Ground-state bootstrap of a soft mode with two components

On the whole of ℝ², with ħ = 1, H = ½(p_x² + p_y²) + V and
  V = 0.25(x² + y²) + (x² + y²)² − x²y² + 0.1(x² + y²)³ − 0.5(x + y).
Bound the ground energy E₀ on both sides.

Bounds, including derived ones, are rounded outwards (lower ones down, upper ones up). Widths, growth factors and percentages come from the printed numbers, and keep two significant digits.

Expanded, V = 0.1x⁶ + 0.3x⁴y² + 0.3x²y⁴ + 0.1y⁶ + x⁴ + x²y² + y⁴ + 0.25x² + 0.25y² − 0.5x − 0.5y. The ground state is invariant under (x, y) → (y, x). The partial derivatives of V are
  V_x = 0.6x⁵ + 1.2x³y² + 0.6xy⁴ + 4x³ + 2xy² + 0.5x − 0.5
  V_y = 0.6x⁴y + 1.2x²y³ + 0.6y⁵ + 2x²y + 4y³ + 0.5y − 0.5
Stationarity, ⟨[H, O]⟩ = 0, gives
  O = xp_x: ⟨p_x²⟩ = 0.6⟨x⁶⟩ + 1.2⟨x⁴y²⟩ + 0.6⟨x²y⁴⟩ + 4⟨x⁴⟩ + 2⟨x²y²⟩ + 0.5⟨x²⟩ − 0.5⟨x⟩
  O = p_x: 0.6⟨x⁵⟩ + 1.2⟨x³y²⟩ + 0.6⟨xy⁴⟩ + 4⟨x³⟩ + 2⟨xy²⟩ + 0.5⟨x⟩ − 0.5 = 0
So E₀ = ⟨ε⟩, with ε = 0.4x⁶ + 1.2x⁴y² + 1.2x²y⁴ + 0.4y⁶ + 3x⁴ + 3x²y² + 3y⁴ + 0.5x² + 0.5y² − 0.75x − 0.75y.

Every state has ⟨O†O⟩ ≥ 0, and the ground state also has ⟨O†[H, O]⟩ ≥ 0, as O cannot lower its energy. For O = ∂_x + W, with a polynomial W, these are ⟨P⟩ ≥ 0 and ⟨N⟩ ≥ 0, where
  P = xV_x + W² − W_x, N = ½V_xx − 2WV_x + 0.5|∇W|², and likewise in the other variables.

From below:
  O = ∂_x − 0.27 + 1.6x + 0.11x² − 0.05xy + 0.1y² + 0.44x³ + 0.01x²y + 0.33xy² − 0.01y³: P₁ = 0.7936x⁶ + 0.0088x⁵y + 1.4905x⁴y² − 0.0022x³y³ + 0.7087x²y⁴ − 0.0066xy⁵ + 0.0001y⁶ + 0.0968x⁵ − 0.0418x⁴y + 0.1596x³y² − 0.0332x²y³ + 0.067xy⁴ − 0.002y⁵ + 5.4201x⁴ + 0.021x³y + 3.0805x²y² − 0.042xy³ + 0.01y⁴ + 0.1144x³ − 0.1654x²y + 0.1418xy² + 0.0054y³ + 1.6806x² + 0.007xy − 0.384y² − 1.584x + 0.05y − 1.5271
  O = ∂_y − 0.27 + 1.6y + 0.1x² − 0.05xy + 0.11y² − 0.01x³ + 0.33x²y + 0.01xy² + 0.44y³: P₂ = 0.0001x⁶ − 0.0066x⁵y + 0.7087x⁴y² − 0.0022x³y³ + 1.4905x²y⁴ + 0.0088xy⁵ + 0.7936y⁶ − 0.002x⁵ + 0.067x⁴y − 0.0332x³y² + 0.1596x²y³ − 0.0418xy⁴ + 0.0968y⁵ + 0.01x⁴ − 0.042x³y + 3.0805x²y² + 0.021xy³ + 5.4201y⁴ + 0.0054x³ + 0.1418x²y − 0.1654xy² + 0.1144y³ − 0.384x² + 0.007xy + 1.6806y² + 0.05x − 1.584y − 1.5271
  ε − 0.5P₁ − 0.5P₂ = 0.00315x⁶ − 0.0011x⁵y + 0.1004x⁴y² + 0.0022x³y³ + 0.1004x²y⁴ − 0.0011xy⁵ + 0.00315y⁶ − 0.0474x⁵ − 0.0126x⁴y − 0.0632x³y² − 0.0632x²y³ − 0.0126xy⁴ − 0.0474y⁵ + 0.28495x⁴ + 0.0105x³y − 0.0805x²y² + 0.0105xy³ + 0.28495y⁴ − 0.0599x³ + 0.0118x²y + 0.0118xy² − 0.0599y³ − 0.1483x² − 0.007xy − 0.1483y² + 0.017x + 0.017y + 1.5271
This is 1.47 plus a sum of squares, whose exact Gram matrix has size 9.
Hence E₀ ≥ 1.47.

From above:
  O = ∂_x + 2.7x: N₃ = −3.24x⁶ − 6.48x⁴y² − 3.24x²y⁴ − 20.1x⁴ − 9x²y² + 0.3y⁴ + 3.3x² + y² + 2.7x + 3.895
  O = ∂_y + 2.7y: N₄ = −3.24x⁴y² − 6.48x²y⁴ − 3.24y⁶ + 0.3x⁴ − 9x²y² − 20.1y⁴ + x² + 3.3y² + 2.7y + 3.895
  −ε − 0.2N₃ − 0.2N₄ − 0.07V_x − 0.07V_y = 0.248x⁶ + 0.744x⁴y² + 0.744x²y⁴ + 0.248y⁶ − 0.042x⁵ − 0.042x⁴y − 0.084x³y² − 0.084x²y³ − 0.042xy⁴ − 0.042y⁵ + 0.96x⁴ + 0.6x²y² + 0.96y⁴ − 0.28x³ − 0.14x²y − 0.14xy² − 0.28y³ − 1.36x² − 1.36y² + 0.175x + 0.175y − 1.488
This is −2.1 plus a sum of squares, whose exact Gram matrix has size 9.
Hence E₀ ≤ 2.1.

Give weight 1 to x and y and weight 3 to each momentum. Both conditions, for all O up to a total weight, and stationarity, for products of two such O, form a semidefinite program in the moments. Its least and greatest ⟨H⟩ bound E₀, and its duals are checked exactly. The width between the bounds is relative to the zero-point energy, E₀ − min V ≈ 1.79.

constraints | free moments | lower | upper | width | seconds
⟨V⟩ with position moments only | 15 | −0.2433 | none | — | 0.01
weight 3, without ⟨O†[H, O]⟩ ≥ 0 | 14 | 1.482 | none | — | 0.02
weight 3 (12 operators) | 19 | 1.482 | 1.96 | 0.27 | 0.03
weight 4 (21 operators) | 34 | 1.5436 | 1.5503 | 0.0037 | 0.07
weight 5 (33 operators) | 52 | 1.544605 | 1.54478 | 9.8×10⁻⁵ | 0.2
weight 6 (51 operators) | 70 | 1.54465466 | 1.5446595 | 2.7×10⁻⁶ | 0.8
weight 7 (75 operators) | 97 | 1.54465497 | 1.54465498 | 5.6×10⁻⁹ | 4

Trial states give E₀ ≤ 1.5483 (Hartree product) and E₀ ≤ 1.54465498 (44 oscillator states a variable). The bootstrap's upper bound passes the first at weight 5.

With constraints left out at weight 4, each bound's distance from the opposite end of the best interval, [1.54465497, 1.54465498], grows by the factor in brackets:

restriction | lower | upper
momenta appear in no product | 1.5401 (×4.3) | 1.79 (×43)
no O above weight 3 mixes variables | 1.5417 (×2.8) | 1.615 (×12)
⟨O†O⟩ only without momenta | 0.50 (×990) | 2.02 (×84)
⟨O†[H, O]⟩ ≥ 0 only to weight 3, stationarity kept | 1.5431 (×1.5) | 1.5512 (×1.2)
⟨O†O⟩ only to weight 3 | 1.482 (×59) | 1.93 (×68)

The same constraints bound other means. The further columns are uncertified.

mean of | certified at weight 4 | a loose optimum at weight 3, without ⟨O†[H, O]⟩ ≥ 0 | Hartree product state
x | [0.1163, 0.1193] | 0.11 | 0.12
x² | [0.2497, 0.2543] | 0.28 | 0.25
xy | [0.0111, 0.0142] | 0.0099 | 0.014
x⁴ | [0.1727, 0.1809] | 0.092 | 0.17
p_x² | [1.0654, 1.0691] | 1.04 | 1.07

O = x − y − 0.02x² + 0.02y² − 0.1x³ + 0.06x²y − 0.06xy² + 0.1y³ has zero mean, ⟨O[H, O]⟩ ≤ 0.8353 and ⟨O²⟩ ≥ 0.392, so E₁ − E₀ ≤ 2.131 (diagonalization gives 2.059). The variance of x is at least 0.235, so the dipole sum rule makes its polarizability at least 4 × 0.235² ≥ 0.220. A Gaussian with variances 0.23 and 0.23, centred at (0.11, 0.11), gives E₀ ≤ 1.5756, above the best upper bound by 1.7% of the zero-point energy.